Three bosons in a box, in one dimension

Three bosons (ħ = m = 1) move in the continuum between hard walls at x = ±3. They have the Gaussian repulsion w(r) = exp(−4r²). E is the lowest level, and E′ the second level.

Bounds, including those on one-particle levels and Onsager's cost, are rounded outwards (lower ones down, upper ones up). Gaps come from the printed numbers.

The lowest one-particle levels are:
orbital | free wavenumber | energy | certified at least
1 | (1/6)π | 0.137 | 0.137
2 | (1/3)π | 0.548 | 0.548
3 | (1/2)π | 1.234 | 1.233
4 | (2/3)π | 2.193 | 2.193
5 | (5/6)π | 3.427 | 3.426
Dropping w gives E ≥ 3 × 0.137 = 0.411.

Onsager: w is positive definite, so the three particles with countercharges 0.6, 0.7 and 0.6 at −1.25, 0 and 1.25 have energy ≥ 0, self-terms included. In place of their repulsion, v gains 0.6w(|x + 1.25|) + 0.7w(|x|) + 0.6w(|x − 1.25|), at a cost of ½(3 + 0.6² + 0.7² + 0.6²)w(0) + 0.84w(1.25) + 0.36w(2.5) ≤ 2.107. The new levels give E ≥ 3 × 0.543 − 2.107 = −0.478, worse than dropping w.

A preliminary trial state gives E ≤ 0.93. Bazley's inequality w ≥ P[P(w + c)⁻¹P]⁻¹P − c holds for any projection P and shift c > 0. If P keeps the orbital products with energy under the cutoff 0.93 + 3c, all others stay at or above 0.93, and a finite matrix gives the bound. Projected singly, the pairs in the orbitals (1,1,1), even or odd under exchange, would trade means for harmonic means:
pair | number | ⟨w⟩ | 1/⟨1/(w + 0.1)⟩ − 0.1
(1,1) even | 3 | 0.217 | 0.051
First order is about 0.411 + 3 × 0.217 ≈ 1.062. The cutoff 1.23 keeps two states and gives 0.563. The best trial state's main configurations in the first eight orbitals have these uncertified weights.
orbitals | energy | in that matrix's lowest state | in the best trial state
(1,1,1) | 3 × 0.137 = 0.411 | 1.0000 | 0.9066
(1,2,2) | 0.137 + 2 × 0.548 = 1.233 | left out | 0.0510
(1,1,3) | 2 × 0.137 + 1.233 = 1.507 | left out | 0.0339
(1,3,3) | 0.137 + 2 × 1.233 = 2.603 | left out | 0.0042
(1,4,4) | 0.137 + 2 × 2.193 = 4.523 | left out | 0.0012
(1,2,4) | 0.137 + 0.548 + 2.193 = 2.878 | left out | 0.0006
(1,3,5) | 0.137 + 1.233 + 3.426 = 4.796 | left out | 0.0004
all others | – | under 0.0005 | 0.0021

Rayleigh–Ritz gives upper bounds, and gaps are relative to w's effect, 0.511.
c | cutoff | states | lower | upper | gap | time
0.1 | 1.23 | 2 | 0.56 | 1.07 | 100% | 40 ms
0.5 | 2.43 | 7 | 0.77 | 0.96 | 37% | 40 ms
1.5 | 5.43 | 24 | 0.891 | 0.930 | 7.6% | 40 ms
3 | 9.93 | 58 | 0.912 | 0.925 | 2.5% | 40 ms
7 | 21.93 | 186 | 0.92097 | 0.92181 | 0.16% | 60 ms
15 | 45.93 | 560 | 0.921555 | 0.921568 | 0.0025% | 0.20 s
At the fixed cutoff 21.93, c = 0.35 gives 0.91106, c = 3.5 gives 0.92019, c = 7 gives 0.92097 and c = 7.7 gives only the omitted states' 21.93 − 3 × 7.7 = −1.17. Altogether 0.921555 ≤ E ≤ 0.921568.

The same method encloses the other states.
state | bound without w | main orbitals and weight | lower | upper | minus E
second level | 0.822 | (1,1,2), 90% | 1.458843 | 1.458857 | [0.537275, 0.537302]
third level | 1.233 | (1,2,2), 79% | 1.884934 | 1.884947 | [0.963366, 0.963392]

Other repulsions give:
w | E | E′ − E
0.1 exp(−4r²) | [0.47451, 0.47452] | [0.42461, 0.42463]
0.25 exp(−4r²) | [0.56333, 0.56334] | [0.44462, 0.44464]
0.5 exp(−4r²) | [0.69701, 0.69702] | [0.47715, 0.47717]
1.5 exp(−4r²) | [1.10436, 1.10438] | [0.59065, 0.59070]